Is there a gap in a qubit chain with the move 101 ↔ 110?

Each site of an infinite chain has the states |0⟩, |1⟩, and H = Σhᵢ, where hᵢ acts on 3 consecutive sites as 2P₁ + (1/2)P₂, with orthogonal projectors on
P₁: 2|101⟩ − |110⟩
P₂: the span of |010⟩, |011⟩
Bound Δ, the infimum of the positive spectrum over all finite defects and domain walls between zero-energy states.

All bounds are rounded outwards (lower ones down, upper ones up). The percentage width comes from the printed bounds, as does the percentage after “at least”, which is rounded down.

The moves conserve the count N(1). Up to period 3, the repeating patterns on which no term acts are 0 and 1.

Upper bounds. H maps a finite defect in such patterns only to other shapes and positions of it, and any positive level among these is at least Δ (z is the Bloch phase per step, tried at ±1). A search of hundreds of defects for low levels gave these examples:
- …111 0 111… only hops, in steps of 1. On it 10H = 25 − 8z − 8z⁻¹. At z = 1 this is 9/10.
- …000 11 000… and …000 101 000… form a closed class, which stays in place. On it 10H = [[9,−8], [−8,26]]. Here the lowest level is (35 − √545)/20 ≤ 0.5828.
- …000 111… cannot move. On it H = 1/2.
- …111 000… reaches more than 1000 shapes. Keeping 3, 10, 40, 200, 1000 of them, always adding the narrowest neighbour (widths up to 3, 5, 7, 10, 12), and minimizing ⟨H²⟩/⟨H⟩, which ignores zero modes, gives Δ ≤ 0.204, 0.1026, 0.099051, 0.0989791, 0.0989789.

On 4 sites, h₁+h₂ splits the strings on which it acts into connected classes:
0010 (and 3 more with this spectrum): 1/2
0101 0110: [[21,−8], [−8,9]]/10, eigenvalues 1/2, 5/2
1010 1100: [[21,−8], [−8,4]]/10, characteristic polynomial 10x² − 25x + 2, eigenvalues (25 − √545)/20, (25 + √545)/20
1011 1101 1110: [[21,−8,0], [−8,20,−8], [0,−8,4]]/10, characteristic polynomial 50x³ − 225x² + 228x − 4, eigenvalues 0.0179, 1.50, 2.98

On 5 sites, h₁+h₂+h₃ has these classes:
00010 (and 8 more with this spectrum): 1/2
00101 00110: [[21,−8], [−8,9]]/10, eigenvalues 1/2, 5/2
01010 01100: [[26,−8], [−8,9]]/10, characteristic polynomial 10x² − 35x + 17, eigenvalues (35 − √545)/20, (35 + √545)/20
01011 01101 01110: [[26,−8,0], [−8,25,−8], [0,−8,9]]/10, characteristic polynomial 100x³ − 600x² + 981x − 361, eigenvalues 0.518, 2.00, 3.48
10100 11000: [[21,−8], [−8,4]]/10, characteristic polynomial 10x² − 25x + 2, eigenvalues (25 − √545)/20, (25 + √545)/20
10101 10110 11001 11010 11100: [[37,−8,−8,0,0], [−8,25,0,−8,0], [−8,0,4,0,0], [0,−8,0,25,−8], [0,0,0,−8,4]]/10, eigenvalues 0.0930, 0.205, 1.73, 3.16, …
10111 11011 11101 11110: [[21,−8,0,0], [−8,25,−8,0], [0,−8,20,−8], [0,0,−8,4]]/10, characteristic polynomial 100x⁴ − 700x³ + 1517x² − 1020x + 20, eigenvalues 0.0202, 1.28, 2.23, 3.47

Lower bounds. Let εₘ be the least nonzero level of m consecutive terms with open ends. Terms more than 2 apart commute, so their products are ≥ 0, and ‖h‖ ≤ 2. Squaring the block and adding its translates, as Knabe did, then gives Δ ≥ (mεₘ − 2² × 2)/(m − 2), which no length below makes positive. More flexibly, a semidefinite program makes Σᵢⱼhᵢhⱼ/(m − |i − j|) − γΣhᵢ/m + Y⊗1 − 1⊗Y ≥ 0 on the block, where Y acts on the excited states of m − 1 terms, within each class of strings that they connect. Over all translates Y cancels and only distant products are missing, so H² ≥ γH and Δ ≥ γ.
m | largest matrix | εₘ ≥ | in the class of | unknowns in Y | γ | seconds
3 | 5 | 0.0202 | 10111 | 16 | fails (≈ −0.21) | 0.03
4 | 9 | 0.0205 | 101111 | 49 | 0.0977 | 0.1
5 | 14 | 0.0205 | 1011111 | 140 | 0.09885 | 0.3
6 | 28 | 0.0205 | 10111111 | 420 | 0.098962 | 0.7
7 | 48 | 0.0205 | 101111111 | 1282 | 0.0989765 | 2
8 | 90 | 0.0205 | 1011111111 | – | not run | 0.2
9 | 165 | 0.0205 | 10111111111 | – | not run | 0.5

What mattered at m = 7. Each version of that inequality is limited by a worst block state (uncertified), whose products at distance 0, 1, … add up to about the best γ, in units of its energy. With Y = 0 it has ≈0, ≈0, <1, 2, 56, 14, 28% of its energy on successive terms, whereas Y forces equal shares.
version | % of its energy in the leading parts of h | products by distance | γ
Y = 0 | P₁: 86, P₂: 14 | 1.797, −0.418, −1.806, 0.122, 0.005, 0.0004, ≈0 | none
no products beyond distance 2 | P₂: 70, P₁: 30 | 0.9447, −0.9368, 0.0784 | 0.0862
full | P₂: 71, P₁: 29 | 0.9311, −0.9515, 0.1118, 0.0072, 0.0004, 0.0001, ≈0 | 0.0989765

So 0.0989765 ≤ Δ ≤ 0.0989789, a width of 0.0024% of the upper bound. The level ε₉ ≤ 0.0206, with ≈0, ≈0, ≈0, ≈0, <1, 1, 4, 33, 62% of its energy on successive terms, lies at least 79% below Δ: the ends put it inside the bulk gap.